Raising a lower bound with T1 and T2 operators, a few at a time: 4 electrons in 4 orbitals of the nitrite ion

The nitrite ion (NO₂⁻, SMILES O=N[O-], with its heavy atoms numbered from the left). Bond lengths in Å: O1–N, N–O3 1.27. We keep 4 electrons in 4 localized RHF/cc-pVDZ orbitals, and freeze the other 20. Filled in the mean field: 1 = σ(N–O3), 2 = π(N–O3). Empty: 3 = π*(O1–N–O3), 4 = σ*(N–O3).

Let a_p and b_p remove an up and a down electron from orbital p, and E_pq = a_p†a_q + b_p†b_q. Then H = Σ h_pq E_pq + ½ Σ (pq|rs) (E_pq E_rs − δ_qr E_ps) is defined by these rounded integrals, with h_pq = h_qp and (pq|rs) = (qp|rs) = (rs|pq). Any others are set to zero. That can drop small repulsion integrals. With that and the rounding, this H is only a model of the active space. Energies are in millihartree.
h11 = −2941, h22 = −2061, h33 = −1432, h44 = −1571, h14 = 196, h23 = −165
(11|11) = 888, (11|22) = 624, (11|33) = 548, (11|44) = 779, (22|22) = 624, (22|33) = 464, (22|44) = 591, (33|33) = 566, (33|44) = 555, (44|44) = 748
(12|12) = 60, (13|13) = 22, (14|14) = 202, (23|23) = 120, (24|24) = 30, (34|34) = 33
(11|14) = −25, (11|23) = 26, (22|14) = −94, (22|23) = 106, (33|14) = 66, (33|23) = −57, (44|14) = −13, (44|23) = 22
(12|13) = −6, (12|24) = −17, (12|34) = −36, (13|24) = −21, (13|34) = 14, (14|23) = −119

E₀ is the lowest energy of this finite-basis H for N↑ = 2 up and N↓ = 2 down electrons. Write u_p = a_p†a_p and d_p = b_p†b_p for the occupations. ⟨H⟩ is linear in the moments, the expectation values of normal-ordered products, which make up the reduced density matrices (RDMs). As H is real, we can take the state to be real, so that a product and its adjoint have the same moment. We also average every state over exchanging up and down, so that ⟨d1⟩ = ⟨u1⟩ and so on. Minimizing ⟨H⟩ over all values of the moments that meet a chosen set of necessary conditions is a semidefinite program, and gives a lower bound (the variational 2-RDM method, or bootstrap).

The N-representability conditions that we impose are:
- Sum rules: ⟨(N↑ − 2)X⟩ = ⟨(N↓ − 2)X⟩ = 0, where X is 1, a_p†a_q or b_p†b_q.
- The square O†O has ⟨O†O⟩ ≥ 0 for every real combination O of the operators in a chosen basis, so that their moment matrix ⟨A†B⟩ is positive semidefinite. It has a block for each way of changing N↑ and N↓, up to exchanging them: a†a (with b†b and 1), a†b, aa, ba, a†a†, a†b†, a and a†. Complete blocks give the P (pair), Q (hole pair) and G (particle–hole) conditions.

For a cubic operator O, the three-body terms cancel in the anticommutator {O†, O} = O†O + OO†, which we take as its square. So ⟨{O†, O}⟩ ≥ 0 is one more condition on the same moments (Erdahl). Cubic operators in the basis get blocks of their own, with entries ⟨{A†, B}⟩. The blocks are a†aa (with b†ba) and b†aa, which if complete give the T2 condition, and aaa and baa, which give T1.

This H is small enough to diagonalize, so we do that first. To make a trial state, we take the main kets of the exact lowest state, and optimize and round their amplitudes. This trial state, which we don't normalize, gives an upper bound. In its kets, pq creates the singlet pair a_p†b_q† + a_q†b_p†, and pp creates a_p†b_p†.
ψ = 1000|11 22⟩ − 130|11 33⟩ − 71|22 44⟩ − 65|11 23⟩ + 42|14 23⟩ − 20|12 34⟩ − 19|11 44⟩ + 15|14 33⟩ + 14|33 44⟩ − 9|14 22⟩ − 9|22 33⟩
Its energy is U ≈ −6170.128, and its correlation energy, counted from its first ket, is 54. The orbitals hold 1.98, 1.95, 0.05 and 0.02 electrons. By the gap we mean U minus the lower bound, and by a gain or loss a rise or fall of the lower bound. We also use E₀ to judge our progress and decide when to stop.

We start with every linear and quadratic operator in the basis. The bound is then −6171.598.

At each step we look for single operators or small groups that would rule out the current minimizer, and shortlist them, mainly by cheap estimates that use ψ. We try each candidate by solving again, and keep the one that raises the bound most per operator. Those that we show or work through are picked afterwards: the winner, and a sample that favours large gains and violations. Choices are made before rounding, and ties or very near ties are broken arbitrarily. Gains, losses and computed bounds follow from the rounded gaps, so a very small gain or loss shows as zero. Moments, matrix entries, weights and other diagnostics are each rounded from unrounded values, so they can disagree in the last digits, or show as zero when small. Numbers are computed in floating point unless they are called proved. Proved bounds are rounded outwards, and the windows between them come from the printed numbers, as do percentages. By the minimizer we mean the optimal moments, taken near their analytic centre if they aren't unique.

The dual solution is a certificate: it writes ⟨H⟩ as the bound plus nonnegative terms, such as weighted squares. A term's slack is its value in ψ, so the slacks add up to the gap and show where the bound, or ψ, falls short. In a tight certificate, an operator's square can therefore have a large weight only if the operator nearly annihilates ψ. A certificate's split into squares isn't unique, so squares that we quote in different places can come from different splits.

Step 1. The gap is 1.470. We try 22 candidates, and show 6.
Terms with most slack, taking at most one from each block: the square of a1†a4 + b1†b4 − 0.5 a2†a3 − 0.5 b2†b3 + … with weight 471 has 0.53.
Gains from some candidates: b1†a3a1, b2†a4a1 and b2†a3a2 → 0.188; b3†a4a1, b3†a3a2 and b4†a4a2 → 0.198; b4a3a1, b3a4a1 and b3a3a2 → 0.198; b4a3a1 and b3a3a2 → 0.100; b2a4a1 → 0.002; b2a4a1 and b1a4a2 → 0.113.
A larger group can help where its members can't. So when progress is slow, we may also add many of a block's operators at once, and repeatedly drop those that the certificate needs least. Of the groups along the way that are small enough for one step (never over 14) and keep over 15% of the gain that the pruning starts with, we take the one that gains most per operator. Blocks that are hardly violated or lack fewer than four operators are left out. A dash means that the operators added gain too little to be worth pruning, or that pruning left no such group. In block a†aa the pruning starts from only 64 of the missing operators.
block | lowest eigenvalue if complete | missing operators | gain from all | group left by pruning | its gain | per operator
a†aa | −0.0037 | 88 | 1.435 | a2†a3a1, u2a4, u3a4, a4†a3a2, d1a1, b1†b4a1, b1†b2a2, d1a4, b2†b3a1, b2†b1a2, b2†b1a3, b4†b2a3, b4†b3a3 | 0.382 | 0.029
b†aa | −0.0025 | 24 | 0.939 | b1†a3a1, b1†a4a2, b1†a4a3, b2†a4a1, b4†a2a1, b4†a3a1, b4†a4a3 | 0.557 | 0.080
baa | −0.0025 | 24 | 0.939 | b1a2a1, b4a2a1, b1a3a1, b2a3a2, b1a4a2, b4a4a2, b4a4a3 | 0.557 | 0.080
We keep b1a2a1, b4a2a1, b1a3a1, b2a3a2, b1a4a2, b4a4a2 and b4a4a3.

If a square averages to −v at the minimizer, forcing it up to zero should raise the bound by about kv²/2, where k is its stiffness. A new operator often gains more than that, since it allows other squares too. One extra solve gives the stiffness of every square: 1/k = gᵀ(∇²Φ)⁻¹g, where g is the gradient of that average with respect to the independent moments, and Φ = −μ Σ log det is the interior-point solver's barrier, summed over the blocks and scalar inequalities, at the central path's point with μ = gap/200.

Step 2. The gap is 0.913. We try 23 candidates, and show 6.
Slack in each block or other part of the certificate, leaving out any that rounds to zero: a†a 0.63, a†b 0.15, aa 0.01, ba 0.04, a†a† 0.01, a†b† 0.05, baa 0.02.
(a) The minimizer has ⟨u3d3⟩ = 0.0179 (0.0169 in ψ) and ⟨a1†b3†b1a3⟩ = −0.00191 (−0.00161 in ψ; coefficient 44 in ⟨H⟩, counting every term with this moment). For A = b3†a3a2 and B = b1†a2a1,
⟨{A†, A}⟩ = ⟨u3⟩ + ⟨u2u3⟩ − ⟨u2d3⟩ − ⟨u3d3⟩ = 0.00069
⟨{A†, B}⟩ = ⟨a1†b3†b1a3⟩ = −0.00191, ⟨{B†, B}⟩ = ⟨u1⟩ + ⟨u1u2⟩ − ⟨u1d1⟩ − ⟨u1d2⟩ = 0.0040
So O = A + 0.5B has ⟨{O†, O}⟩ = −0.00022, against 0.000075 in ψ.
Adding b1†a2a1 and b3†a3a2 would give the enlarged matrix the lowest eigenvalue −0.00018, whose eigenvector's square has stiffness 910000, which suggests a gain of 0.015. They gain 0.028, though neither helps alone.
(b) The minimizer has ⟨u4⟩ = 0.01175 (0.01141 in ψ). For A = b2a4a1 and B = b4a2a1,
⟨{A†, A}⟩ = 1 − ⟨u1⟩ − ⟨u2⟩ − ⟨u4⟩ + ⟨u1u4⟩ + ⟨u1d2⟩ + ⟨u2d4⟩ = 0.00046
⟨{A†, B}⟩ = ⟨a2†b4†b2a4⟩ = −0.00197, ⟨{B†, B}⟩ = 1 − ⟨u1⟩ − ⟨u2⟩ − ⟨u4⟩ + ⟨u1u2⟩ + ⟨u1d4⟩ + ⟨u2d4⟩ = 0.0039
So O = A + 0.5B has ⟨{O†, O}⟩ = −0.00054, against 0.000075 in ψ.
Adding b2a4a1 would give eigenvalue −0.00051 and stiffness 610000, so we expect 0.079. It gains 0.094.
(c) The minimizer has ⟨a2†b4†b2a4⟩ = −0.0020 (−0.0016 in ψ; coefficient 60 in ⟨H⟩). For A = b2†a3a2 and B = b4†a4a3,
⟨{A†, A}⟩ = ⟨u2⟩ + ⟨u2u3⟩ − ⟨u2d2⟩ − ⟨u2d3⟩ = 0.00046
⟨{A†, B}⟩ = ⟨a2†b4†b2a4⟩ = −0.00197, ⟨{B†, B}⟩ = ⟨u4⟩ + ⟨u3u4⟩ − ⟨u3d4⟩ − ⟨u4d4⟩ = 0.0039
So O = A + 0.5B has ⟨{O†, O}⟩ = −0.00054, against 0.000075 in ψ.
Adding b2†a3a2 and b4†a4a3 would give eigenvalue −0.00043 and stiffness 780000, so we expect 0.072. They gain 0.057, though neither helps alone.
Gains from other candidates: b1†a3a1 and b2†a3a2 → 0.076; b2†a3a2, b4†a4a2 and b4†a4a3 → 0.067; b3a4a1 → 0.052.
We keep b2a4a1, which takes three electrons from σ(N–O3), π(N–O3) and σ*(N–O3). Since b2a4a1 takes an electron from the nearly empty σ*(N–O3), and its adjoint puts an electron into the nearly full σ(N–O3), both nearly annihilate ψ, and its square averages to only 0.0008 there. The new certificate has b2a4a1 in the square of b2a4a1 − 0.22 b1a4a2 − 0.18 b2a3a2 + 0.05 b4a2a1 + …, with weight 646.

Step 3. The gap is 0.819. We try 22 candidates, and show 7.
Terms with most slack: the square of a1†a4 + b1†b4 − 0.64 a2†a3 − 0.64 b2†b3 + … with weight 358 has 0.49.
(a) The minimizer has ⟨u4⟩ = 0.0118 (0.0114 in ψ) and ⟨u3⟩ = 0.0274 (0.0267 in ψ). For A = b2a4a1, B = b1a4a3, C = b4a4a2 and D = b1a2a1,
⟨{A†, A}⟩ = 1 − ⟨u1⟩ − ⟨u2⟩ − ⟨u4⟩ + ⟨u1u4⟩ + ⟨u1d2⟩ + ⟨u2d4⟩ = 0.000700
⟨{A†, B}⟩ = ⟨a1†b2†b1a3⟩ = 0.000448, ⟨{B†, B}⟩ = 1 − ⟨u1⟩ − ⟨u3⟩ − ⟨u4⟩ + ⟨u1d3⟩ + ⟨u1d4⟩ + ⟨u3u4⟩ = 0.00374
⟨{A†, C}⟩ = ⟨a1†b2†b4a2⟩ = 0.00126, ⟨{B†, C}⟩ = ⟨a1†b3†b2a4⟩ = −0.00797, ⟨{C†, C}⟩ = 1 − ⟨u2⟩ − 2⟨u4⟩ + ⟨u2u4⟩ + ⟨u2d4⟩ + ⟨u4d4⟩ = 0.0260
⟨{A†, D}⟩ = ⟨a1†b2†b4a2⟩ = 0.0013, ⟨{B†, D}⟩ = ⟨a1†a2†a4a3⟩ = −0.0420, ⟨{C†, D}⟩ = −⟨a1†b1†b4a4⟩ = 0.0713, ⟨{D†, D}⟩ = 1 − 2⟨u1⟩ − ⟨u2⟩ + ⟨u1u2⟩ + ⟨u1d1⟩ + ⟨u1d2⟩ = 0.96
So O = A − 0.9B − 0.3C − 0.02D has ⟨{O†, O}⟩ = −0.00012, against 0.00010 in ψ.
Adding b1a4a3 would give eigenvalue −0.00029 and stiffness 580000, so we expect 0.024. It gains 0.052.
(b) The minimizer has ⟨d3a2†a3⟩ = 0.0108 (0.0096 in ψ; coefficient −228 in ⟨H⟩) and ⟨u3d3⟩ = 0.0177 (0.0169 in ψ). For A = b3†a4a3, B = b3†a4a2 and C = b3†a3a1,
⟨{A†, A}⟩ = ⟨u3⟩ + ⟨u3u4⟩ − ⟨u3d3⟩ − ⟨u3d4⟩ = 0.0073
⟨{A†, B}⟩ = ⟨u4a2†a3⟩ − ⟨d3a2†a3⟩ = −0.01047, ⟨{B†, B}⟩ = ⟨u3⟩ + ⟨u2u4⟩ − ⟨u2d3⟩ − ⟨u3d4⟩ = 0.0224
⟨{A†, C}⟩ = −⟨u3a1†a4⟩ + ⟨d3a1†a4⟩ = −0.00127, ⟨{B†, C}⟩ = ⟨a1†a3†a4a2⟩ = 0.0118, ⟨{C†, C}⟩ = ⟨u3⟩ + ⟨u1u3⟩ − ⟨u1d3⟩ − ⟨u3d3⟩ = 0.0115
So O = A + 0.8B − 0.7C has ⟨{O†, O}⟩ = −0.00092, against 0.0012 in ψ.
Adding b3†a3a1, b3†a4a2 and b3†a4a3 would give eigenvalue −0.00046 and stiffness 180000, so we expect 0.019. They gain 0.019, though none of them helps alone.
Gains from other candidates: b1†a2a1, b1†a4a2 and b3†a3a2 → 0.028; b1†a2a1 and b4†a4a2 → 0.024; b2†a2a1, b3†a4a2 and b3†a4a3 → 0.011; b3†a4a2 and b4†a3a2 → 0.003; b3a3a2 → 0.023.
We keep b1a4a3, which takes three electrons from σ(N–O3), π*(O1–N–O3) and σ*(N–O3). Since b1a4a3 takes an electron from the nearly empty σ*(N–O3), and its adjoint puts an electron into the nearly full σ(N–O3), both nearly annihilate ψ, and its square averages to only 0.0037 there. The new certificate has b1a4a3 in the square of b1a4a3 + 0.31 b4a4a2 − 0.19 b4a2a1 − 0.11 b1a3a1 + …, with weight 388, and its cross terms with b1a4a3 supply 84 of the coefficient 208 of ⟨u3a1†a4⟩ in ⟨H⟩.

Step 4. The gap is 0.767. We try 16 candidates, and show 5.
Gains from some candidates: a1†a3a2, b2†b1a2, b2†b4a2, d3a1 and b3†b4a2 → 0.001; b1†a4a2, b3†a4a1, b4†a3a1 and b4†a4a3 → 0.003; b2†a2a1, b3†a2a1, b3†a3a1, b3†a4a2 and b3†a4a3 → 0.126; b3a2a1, b3a3a1, b3a4a2, b2a4a3 and b3a4a3 → 0.126; b3a3a2 → 0.018.
We again add many operators at once and prune them. In block a†aa the pruning starts from only 64 of the missing operators.
block | lowest eigenvalue if complete | missing operators | gain from all | group left by pruning | its gain | per operator
a†aa | −0.0021 | 88 | 0.732 | a2†a4a3, u3a1, a3†a4a2, u4a1, d1a1, b1†b4a4, d2a1, b2†b3a1, b2†b4a2, b2†b1a3, b2†b3a4, d3a1, b3†b4a2, d4a4 | 0.072 | 0.0051
b†aa | −0.0012 | 24 | 0.236 | b2†a2a1, b2†a3a1, b2†a4a3, b3†a4a3 | 0.127 | 0.032
baa | −0.0012 | 15 | 0.236 | b2a2a1, b3a2a1, b2a4a2, b2a4a3 | 0.127 | 0.032
We keep b2†a2a1, b2†a3a1, b2†a4a3 and b3†a4a3.

Step 5. The gap is 0.640. We try 19 candidates, and show 11.
Slack by part: a†a 0.49, a†b 0.04, ba 0.02, a†b† 0.06, b†aa 0.03.
(a) For A = b1†a4a1, B = b3†a4a3 and C = b2†a4a3,
⟨{A†, A}⟩ = ⟨u1⟩ + ⟨u1u4⟩ − ⟨u1d1⟩ − ⟨u1d4⟩ = 0.00075
⟨{A†, B}⟩ = −⟨a1†b3†b1a3⟩ = 0.00178, ⟨{B†, B}⟩ = ⟨u3⟩ + ⟨u3u4⟩ − ⟨u3d3⟩ − ⟨u3d4⟩ = 0.00774
⟨{A†, C}⟩ = −⟨a1†b2†b1a3⟩ = −0.0004, ⟨{B†, C}⟩ = ⟨a2†a3⟩ − ⟨d3a2†a3⟩ − ⟨d4a2†a3⟩ = −0.0647, ⟨{C†, C}⟩ = ⟨u2⟩ − ⟨u2d3⟩ − ⟨u2d4⟩ + ⟨u3u4⟩ = 0.96
So O = A − 0.5B − 0.03C has ⟨{O†, O}⟩ = −0.00015, against 0.000007 in ψ.
Adding b1†a4a1 would give eigenvalue −0.00016 and stiffness 900000, so we expect 0.012. It gains 0.010.
(b) The minimizer has ⟨u1d3⟩ = 0.0231 (0.0225 in ψ) and ⟨d2a2†a3⟩ = −0.0646 (−0.0632 in ψ; coefficient 424 in ⟨H⟩). For A = b1†a3a2, B = b2†a2a1, C = b2†a3a1 and D = b3†a4a2,
⟨{A†, A}⟩ = ⟨u1⟩ − ⟨u1d2⟩ − ⟨u1d3⟩ + ⟨u2u3⟩ = 0.00041
⟨{A†, B}⟩ = ⟨a1†b1†b3a2⟩ = −0.00036, ⟨{B†, B}⟩ = ⟨u2⟩ + ⟨u1u2⟩ − ⟨u1d2⟩ − ⟨u2d2⟩ = 0.00774
⟨{A†, C}⟩ = −⟨a1†b1†b2a2⟩ = −0.00238, ⟨{B†, C}⟩ = ⟨u1a2†a3⟩ − ⟨d2a2†a3⟩ = 0.00939, ⟨{C†, C}⟩ = ⟨u2⟩ + ⟨u1u3⟩ − ⟨u1d2⟩ − ⟨u2d3⟩ = 0.0219
⟨{A†, D}⟩ = −⟨a1†b4†b3a3⟩ = −0.00017, ⟨{B†, D}⟩ = ⟨a1†b3†b2a4⟩ = −0.00789, ⟨{C†, D}⟩ = 0, ⟨{D†, D}⟩ = ⟨u3⟩ + ⟨u2u4⟩ − ⟨u2d3⟩ − ⟨u3d4⟩ = 0.0219
So O = A − 0.5B + 0.3C − 0.2D has ⟨{O†, O}⟩ = −0.00020, against 0.000080 in ψ.
Adding b1†a3a2 and b3†a4a2 would give eigenvalue −0.00021 and stiffness 1100000, so we expect 0.024. They gain 0.050, and separately they gain 0.008 and 0.011.
Gains from other candidates: b1†a3a2 → 0.008; b1†a3a2, b3†a2a1 and b3†a4a2 → 0.051; b1†a3a2, b3†a3a1 and b3†a4a2 → 0.060; b2†a4a2 → 0.004; b3†a2a1 → 0.012; b4†a4a1 → 0.002; b4a3a1 → 0.007; b3a4a1 → 0.015; b3a3a2 → 0.025.
We keep b1†a3a2 and b3†a4a2.

Step 6. The gap is 0.590. We try 14 candidates, and show 7.
Terms with most slack: the square of a1†a4 + b1†b4 − 0.47 a2†a3 − 0.47 b2†b3 + … with weight 455 has 0.44.
Gains from some candidates: b2†a4a2 → 0.011; b2†a4a2 and b4†a3a2 → 0.025; b3†a2a1 → 0.001; b3†a3a1 → 0.010; b2a2a1, b3a2a1 and b1a3a2 → 0.001; b2a2a1, b2a3a1 and b1a3a2 → 0.004; b3a4a1 → 0.009.
We again add many operators at once and prune them. In block a†aa the pruning starts from only 64 of the missing operators.
block | lowest eigenvalue if complete | missing operators | gain from all | group left by pruning | its gain | per operator
a†aa | −0.00074 | 88 | 0.555 | – | – | –
b†aa | −0.00036 | 18 | 0.059 | b1†a4a1, b2†a4a2, b4†a3a2 | 0.047 | 0.016
baa | −0.00036 | 15 | 0.059 | b2a2a1, b3a2a1, b2a3a1, b1a4a1, b3a4a1, b4a4a1, b1a3a2, b2a4a2, b2a4a3 | 0.046 | 0.0051
We keep b1†a4a1, b2†a4a2 and b4†a3a2.

At step 5 we also tried adding many operators at once and pruning them, but got no better small group. With 18 operators added, the bound is −6170.671 and the gap is 0.543. We stop here, after trying two more steps and undoing them, because they gain little per operator. The first one's best candidate, b4†a4a1, would gain only 0.004. Adding many operators at once and pruning them gives no better small group.

To judge what completing one block would gain, we can add up kv²/2 over the negative eigenvectors that it would have at the last minimizer:
block | lowest eigenvalue | Σ kv²/2 | gain
a†aa | −0.00048 | 0.18 | 0.508
b†aa | −0.000040 | 0.002 | 0.012
aaa | 0 | 0 | 0.000
baa | −0.000040 | 0.002 | 0.012
Completing every cubic block would leave a gap of 0.033.

To see which of the first 5 choices still matter, we take each out of the final basis in turn:
operators | gain when added | loss if removed now
b1a2a1, b4a2a1, b1a3a1, b2a3a2, b1a4a2, b4a4a2, b4a4a3 | 0.557 | 0.098
b2a4a1 | 0.094 | 0.006
b1a4a3 | 0.052 | 0.002
b2†a2a1, b2†a3a1, b2†a4a3, b3†a4a3 | 0.127 | 0.208
b1†a3a2, b3†a4a2 | 0.050 | 0.068

Call an orbital full if it holds over 1.5 electrons in ψ, empty if under 0.5, and otherwise half-full. This is what the bound loses when a whole class of operators is taken out of the basis, leaving aside the constant and any linear operators:
takes electrons from | puts them into | operators | loss
empty, full | full | 4 | 0.205
full, full | full | 1 | 0.021
empty, empty | full | 1 | 0.102
empty, full | empty | 2 | 0.052
empty, empty | empty | 1 | 0.028
full, full, full | – | 1 | 0.030
empty, full, full | – | 5 | 0.098
empty, empty, full | – | 2 | 0.050
empty, empty, empty | – | 1 | 0.044

The sum-of-squares certificate for the conditions that we chose, rounded to rational numbers and verified in exact arithmetic, proves E₀ ≥ −6170.672. These are some of its main squares:
weight | operator | slack
858 | b1†b4 − 0.25 a2†a3 + 0.24 a1†a4 − 0.2 b2†b3 + … | 0.27
877 | b1†a4a1 + 0.28 b2†a4a2 − 0.24 b4†a3a2 − 0.05 b2†a2a1 + … | 0.002
795 | b1†a3a2 − 0.46 b3†a4a3 + 0.13 b2†a4a2 − 0.1 b2†a3a1 + … | 0.002
358 | b2a3a2 − 0.94 b4a2a1 − 0.36 b1a3a1 − 0.13 b2a4a1 + … | 0.0005
323 | b1a4a2 − 0.48 b1a3a1 + 0.31 b2a4a1 − 0.11 b4a4a2 + … | 0.0003
32 | b2†a4a2 − 0.87 b2†a3a1 + 0.75 b2†a2a1 + 0.27 b3†a4a2 + … | 0.0005

With the trial state, we have proved −6170.672 ≤ E₀ ≤ −6170.128, a window of 0.544, or 1.0% of ψ's correlation energy. Our earlier diagonalization gave E₀ ≈ −6170.132, so the lower bound is off by 0.540 and the upper by 0.004.